The Neumann gap of a polyomino of 22 squares

· · · A · · · ·
· · · B · · · ·
· C D E F G · ·
H I J K L M N ·
O · · P Q R S T
· · · · U · · ·
· · · · V · · ·

With ∂ψ/∂n = 0 on the boundary of these 22 unit squares, the continuum −∇² has λ₁ = 0. Bound λ₂. Refine the bounds with high-order elements.

Bounds are rounded outwards (lower ones down, upper ones up). Widths come from the printed bounds.

Let m be the mean of ψ on a square. Over adjacent pairs, Σ(m − m′)² ≤ ∫|∇ψ|², and the variance within the squares is at most ∫|∇ψ|²/π². Adding the variances between and within them gives 1/λ₂ ≤ 1/a + 1/π², where a is the gap of the squares' graph Laplacian.

Dropping CI, DJ, EK, GM, PQ, QR and RS leaves a tree. Join every pair of squares by its path. By Cauchy–Schwarz, 22/a is at most the largest total length of the paths through one link.

link | smaller side | sizes | each side's summed distances to it | total length
FL | ABCDEFG | 7, 15 | 12, 35 | 7×15 + 15×12 + 7×35 = 530
KL | HIJKOP | 6, 16 | 11, 37 | 6×16 + 16×11 + 6×37 = 494
EF | ABCDE | 5, 17 | 6, 51 | 5×17 + 17×6 + 5×51 = 442
LM | MNRST | 5, 17 | 7, 42 | 5×17 + 17×7 + 5×42 = 414
JK | HIJO | 4, 18 | 6, 54 | 4×18 + 18×6 + 4×54 = 396
IJ | HIO | 3, 19 | 3, 72 | 3×19 + 19×3 + 3×72 = 330
MN | NST | 3, 19 | 3, 60 | 3×19 + 19×3 + 3×60 = 294
LQ | QUV | 3, 19 | 3, 48 | 3×19 + 19×3 + 3×48 = 258
HI | HO | 2, 20 | 1, 91 | 2×20 + 20×1 + 2×91 = 242
NS | ST | 2, 20 | 1, 79 | 2×20 + 20×1 + 2×79 = 218
BE | AB | 2, 20 | 1, 71 | 2×20 + 20×1 + 2×71 = 202
DE | CD | 2, 20 | 1, 71 | 2×20 + 20×1 + 2×71 = 202
QU | UV | 2, 20 | 1, 67 | 2×20 + 20×1 + 2×67 = 194
HO | O | 1, 21 | 0, 111 | 21 + 111 = 132
ST | T | 1, 21 | 0, 99 | 21 + 99 = 120
AB | A | 1, 21 | 0, 91 | 21 + 91 = 112
CD | C | 1, 21 | 0, 91 | 21 + 91 = 112
UV | V | 1, 21 | 0, 87 | 21 + 87 = 108
MR | R | 1, 21 | 0, 65 | 21 + 65 = 86
KP | P | 1, 21 | 0, 63 | 21 + 63 = 84
FG | G | 1, 21 | 0, 61 | 21 + 61 = 82

So a ≥ 11/265 and λ₂ ≥ 0.0413. The full Laplacian has the diagonal (1, 2, 2, 3, 4, 3, 2, 2, 3, 3, 4, 4, 4, 2, 1, 2, 4, 3, 3, 1, 2, 1). With 0.145 taken off it, the pivots are 0.855, 0.685, 1.86, 2.32, 1.96, 2.35, 1.43, 1.86, 1.62, 1.26, 1.62, 1.92, 1.85, 1.32, −0.623, 1.81, 3.02, 2.00, 1.40, 0.138, 1.17, 0.00020. Only O's is negative, so a > 0.145 and λ₂ ≥ 0.142. From above, try a bilinear ψ with these corner values:

  ·   ·   ·   5   5   ·   ·   ·   ·
  ·   ·   ·   5   5   ·   ·   ·   ·
  ·  14  12   5   2  −5  −7   ·   ·
 21  17  12   5  −1  −6  −9 −12   ·
 22  20  12   2  −3  −8 −11 −13 −15
 23  23   ·  −3  −6  −9 −12 −14 −15
  ·   ·   ·   · −10 −10   ·   ·   ·
  ·   ·   ·   · −11 −11   ·   ·   ·

Summed from A to V, ∫|∇ψ|² = (0 + 36 + 96 + 294 + 144 + 244 + 52 + 82 + 276 + 456 + 220 + 174 + 78 + 52 + 34 + 196 + 124 + 60 + 30 + 16 + 60 + 6)/6 = 455, ∫ψ² = (900 + 666 + 6852 + 2748 + 342 + 346 + 1666 + 14440 + 8508 + 2388 + 130 + 816 + 2640 + 4582 + 17440 + 322 + 1582 + 3630 + 5640 + 7318 + 2784 + 3972)/36 = 2492 and ∫ψ = 3/2. Without its mean, ψ gives λ₂ ≤ 0.183. On triangles of diameter h, Crouzeix–Raviart elements with Liu's correction, and conforming linear ones, give these lower and upper bounds:

h | edges | lower | upper | width/upper | time
1 | 148 | 0.153 | 0.183 | 16% | 10 ms
1/2 | 560 | 0.161 | 0.173 | 6.9% | 20 ms
1/4 | 2176 | 0.1646 | 0.1691 | 2.7% | 50 ms
1/8 | 8576 | 0.1659 | 0.1677 | 1.1% | 0.4 s (also bounding λ₃ to λ₆)

The finest mesh also proves λ₃ ≥ ρ = 0.324. For a normalized trial state u of energy Λ < ρ and a field σ with div σ = −Λu and σ·n = 0 on the walls, let η² = ∫|σ − ∇u|². Lehmann–Goerisch gives 1/λ₂ ≤ 1/Λ + ρη²/(Λ²(ρ − Λ)).

degree | triangles | η² | lower | upper Λ | width/upper | time
2 | 88 | 0.00332 | 0.1624 | 0.16915 | 4.0% | 20 ms
3 | 304, graded | 4.4×10⁻⁵ | 0.166750 | 0.1668412 | 0.055% | 60 ms
4 | 520, graded | 1.22×10⁻⁶ | 0.1668077 | 0.1668103 | 0.0016% | 0.2 s